TM gap above band 4 of a rectangular photonic crystal of round rods, with plane group p2mg

Light in the plane of an infinite crystal obeys −∇²E = (2πν)² εE, for the field perpendicular to the plane, where ν is 1 over the vacuum wavelength. The cell is spanned by perpendicular vectors of lengths 1 and 0.8. With centres in fractional coordinates, ε = 4 in discs of radius 0.09 centred at (0, 1/2) and (1/2, 1/2); ε = 4 in discs of radius 0.13 centred at (1/4, 0.95) and (3/4, 0.05); and ε = 1 elsewhere. Bound max ν₄(k) and min ν₅(k) over the Brillouin zone.

Bounds, including that on |k|, are rounded outwards (lower ones down, upper ones up). So are the percentages that bound gap/midgap, which come from the printed bounds on ν.

Wave vectors are listed in the reciprocal basis, so exp(2πi G·r) is periodic for integers G = (h, j), and |G|² = h² + 1.5625j². The discs fill f = 2×π×0.09²/0.8 ≈ 0.06362 and 2×π×0.13²/0.8 ≈ 0.1327 of the cell. So ε has mean 1.589 and Fourier coefficients 3 × Σ f F S, where F = 2J₁(x)/x at x = 2π|G| × radius, and S is the mean of exp(−2πi G·r) over the centres. These are the first few, with each entry calculated from unrounded values:

G | G² | x | F | S | coefficient
(1, 0) | 1 | 0.57, 0.82 | 0.961, 0.919 | 0, 0 | 0
(0, 1) | 1.5625 | 0.71, 1.02 | 0.939, 0.875 | −1, 0.951 | 0.152
(1, 1) | 2.5625 | 0.91, 1.31 | 0.901, 0.801 | 0, 0.309 | 0.099
(2, 0) | 4 | 1.13, 1.63 | 0.848, 0.702 | 1, −1 | −0.117
(2, 1) | 5.5625 | 1.33, 1.93 | 0.794, 0.603 | −1, −0.951 | −0.380
(0, 2) | 6.25 | 1.41, 2.04 | 0.770, 0.562 | 1, 0.809 | 0.328
(1, 2) | 7.25 | 1.52, 2.20 | 0.737, 0.506 | 0, 0.588 | 0.118

Write [g] for a function's matrix in the kept plane waves. Ritz's method, with [ε], gives upper bounds. By Cauchy–Schwarz, multiplication by a positive g is at least the operator that is [1/g]⁻¹ on those waves and 0 on the rest. Apply that to g = c − ε, with a constant c > 4. The omitted waves then decouple and see ε = c. So replacing [ε] by c − [1/g]⁻¹ gives lower bounds, so long as each omitted wave has |k + G|² ≥ cν².

Symmetry and time reversal leave 1/4 of the zone, a quadrilateral with corners Γ = (0, 0), X = (1/2, 0), Y = (0, 1/2) and S = (1/2, 1/2). There |k| ≤ 0.8004, so c = (least omitted |G| − 0.8004)²/1.29², rounded down, serves up to ν = 1.29. Where a coarse search puts the edges:

waves | next G² | c | ν₄ at (3/8, 0) | ν₅ at Y | time
15 | 6.25 | 1.73 | ≤ 0.916, no lower bound | ≤ 1.056, no lower bound | 3 ms
47 | 18.0625 | 7.15 | [0.863, 0.889] | [1.000, 1.034] | 7 ms
133 | 55.0625 | 26.3 | [0.8835, 0.8865] | [1.0266, 1.0300] | 29 ms
353 | 140.5625 | 73.4 | [0.88563, 0.88619] | [1.02883, 1.02950] | 0.3 s

With 353 waves, the symmetry points and corners have:

k | vacuum ν² | ν₄ | ν₅
Γ | 0, 1 (×2), 25/16 (×2) | [0.854, 0.855] | [1.101, 1.102]
X | 1/4 (×2), 29/16 (×4) | [0.884, 0.886] | [1.160, 1.162]
Y | 0.39 (×2), 1.39 (×4) | [0.864, 0.866] | [1.028, 1.030]
S | 0.64 (×4), 2.64 (×4) | [0.658, 0.659] | [1.207, 1.209]

The quadratic form is convex in k. So on a triangle, the top Ritz value in the centre's four lowest states is greatest at a corner, and bounds ν₄ from above. Five triangles give ν₄ ≤ 0.9407:

corners | its ν there
Γ, Y, (1/4, 1/4) | 0.9303, 0.9077, 0.8852
Γ, X, (1/4, 1/4) | 0.8770, 0.9397, 0.8733
(1/4, 1/4), Y, S | 0.8699, 0.9199, 0.6895
(1/4, 1/4), X, (1/2, 1/4) | 0.8574, 0.9407, 0.8149
(1/4, 1/4), (1/2, 1/4), S | 0.8812, 0.8032, 0.6736

For ν₅, take the lower-bound form, replace it by its tangent in k at the centre, and add a large penalty, of rank four, on its own four lowest states there. The least eigenvalue is then at most ν₅², and concave in k, so it's least at a corner. Five triangles give ν₅ ≥ 0.9870:

corners | its ν there
Γ, (0, 1/4), (1/4, 1/4) | 1.0465, 1.0947, 1.0465
Γ, X, S | 1.0104, 1.0988, 1.0541
(0, 1/4), Y, (1/4, 1/4) | 1.0857, 0.9870, 1.0754
(1/4, 1/4), Y, (1/4, 1/2) | 1.0785, 0.9897, 1.0784
(1/4, 1/4), (1/4, 1/2), S | 1.0571, 1.0865, 1.1923

Now bisect the worst cell repeatedly, each half keeping its parent's bound if that is better.

triangles | max ν₄ ≤ | min ν₅ ≥ | gap/midgap ≥ | time
2 + 2 | 0.9617 | 0.9684 | 0.6% | 0.2 s
5 + 5 | 0.9407 | 0.9870 | 4.8% | 0.5 s
20 + 20 | 0.8907 | 1.0283 | 14.3% | 2.4 s
80 + 80 | 0.8877 | 1.0288 | 14.7% | 9.6 s

So 0.8877 < ν < 1.0288 has no TM mode. Conversely ν₄ ≥ 0.8870 at (7/16, 0) and ν₅ ≤ 1.0295 at Y, which encloses both edges and limits the ratio to 14.9%. Before rounding, the cutoff's uncertainty in those two levels makes up 96% of the enclosures' combined width. Those two Ritz states hold 80% and 38% of their electric energy where ε = 4.

TE modes fill this gap: band 4 runs from below 0.721 at S to above 1.127 at X.

With 147 waves and other sizes:

radius | max ν₄ | min ν₅
0.075, 0.115 | [0.936, 0.942] | [1.075, 1.080]
0.085, 0.125 | [0.900, 0.905] | [1.042, 1.048]
0.095, 0.135 | [0.868, 0.873] | [1.007, 1.012]
0.105, 0.145 | [0.840, 0.844] | [0.969, 0.975]

Raising ε anywhere lowers every frequency, so 0.942 < ν < 0.969 stays free of TM modes even if each radius errs independently by up to 0.015.